Exactly solvable pieces for the spin-1 Heisenberg model on the stacked dice lattice, J = (−1/2, 1/4, 1)

Spins 1 sit on the infinite stacked dice lattice (identical layers directly above each other). Its 3D cell has three sites (A, B1, B2), and B1(1,0,0) is B1 shifted by (1,0,0) cells. Each cell's nine bonds form three symmetry classes:
class 1, J₁ = −1/2: A–B1, A–B1(1,0,0), A–B1(0,1,0), A–B2, A–B2(−1,0,0), A–B2(0,−1,0) (in a layer, making sheets)
class 2, J₂ = 1/4: B1–B1(0,0,1), B2–B2(0,0,1) (between layers, making chains)
class 3, J₃ = 1: A–A(0,0,1) (between layers, making chains)
H = Σ J Sᵢ·Sⱼ counts each bond once, with ħ = 1. Bound the ground-state energy per site, e.

Decimal bounds are rounded outwards (lower ones down, upper ones up). Gaps and percentages come from the printed numbers.

Let cₖ be the mean of ⟨S·S⟩ over class k. The classes have 2, 2/3 and 1/3 bonds per site, so e = −c₁ + (1/6)c₂ + (1/3)c₃. An operator inequality on a small piece, averaged over its symmetry copies, constrains c₁, c₂ and c₃ in any state. Minimizing e under such constraints gives a lower bound. A piece's sites are numbered as listed, and a sum of spins shares its letter with its quantum number.

Single bonds allow −2 ≤ c₁, c₂, c₃ ≤ 1, so e ≥ −2, with the optimum c = (1, −2, −2).

Stars.
(a) On the two-arm star {A, A(0,0,1), A(0,0,−1)}, K = S₂+S₃ and T = S₁+K give S₁·K = (1/2)T(T+1) − (1/2)K(K+1) − 1, with minimum −3 at (K, T) = (2, 1) (next −2 at (1, 0), then −1 at (1, 1) and (2, 2)). Its two bonds of class 3 give 2c₃ ≥ −3, which the last optimum's −4 violates.
(b) The two-arm star {B1, B1(0,0,1), B1(0,0,−1)} has the levels of (a). Its two bonds of class 2 give 2c₂ ≥ −3, which the last optimum's −4 violates.
By c₁ ≤ 1, (a) and (b), e = (−c₁) + (1/6)(2c₃) + (1/12)(2c₂) ≥ −1 − 1/2 − 1/4 = −7/4, now at c = (1, −3/2, −3/2).

Complete multipartite pieces gain nothing, as c = (1, −3/2, −3/2) still satisfies both inequalities kept for these pieces: 4c₁ ≥ −6, from equal weights on the square {A, A(1,0,0), B2, B1(1,0,0)} (opposite corners first); and 2c₁ + c₂ + c₃ ≥ −6, from equal weights on the square {A, B1(0,0,1), B1, A(0,0,1)} (opposite corners first).

Trial states give upper bounds.
Put the whole cell up, reversing with each step along the third axis. Then 0 of 6, 2 of 2 and 1 of 1 bonds are antiparallel, so c = (1, −1, −1) and e ≤ −3/2 = −1.5.
On each antiparallel bond, with i up and j down, now apply exp(−2iθ SˣᵢSʸⱼ), and write s = sin θ, u = cos θ. These gates commute, and a partner of spin S shortens a site's mean spin by u^(2S). Summing 2S over a site's partners gives m = 4. With g = uᵐ⁻¹, a gated bond's ⟨S·S⟩ is multiplied by gᵢgⱼ + s(gᵢ + gⱼ), and any other's by u^(2S) for each partner that its ends don't share:
  c₁ = u⁸
  c₂ = −u⁶ − 2su³
  c₃ = −u⁶ − 2su³
At s = 0.09, c ≈ (0.9680, −1.1537, −1.1537) and e ≤ −1.5448.

Each row keeps the pieces above it, except in the last column. Gaps run from the exact fractions above to the −1.5448 of the gated state, relative to its magnitude.
pieces added | inequalities kept for these pieces (the strongest for each left side) | e ≥ | gap | e ≥ from these and single bonds
single bonds | 6 | −2.0000 | 29% | −2.0000
stars | 12 | −1.7500 | 13% | −1.7500
complete multipartite pieces | 2 | −1.7500 | 13% | −2.0000
Of the inequalities kept in all rows together, ten aren't printed above, as no bound in the table needs them.

So −1.7500 ≤ e ≤ −1.5448. The gated state leaves slack 0.0320 in c₁ ≤ 1, 0.6926 in (a) and 0.6926 in (b). Multiplied by 1, 1/6 and 1/12, that is 16%, 56% and 28% of the gap of 0.2052. With e ≤ −1.5448, single bonds and the lettered inequalities force c₁ ≥ 0.794; −1.500 ≤ c₂ ≤ −0.268; −1.500 ≤ c₃ ≤ −0.884.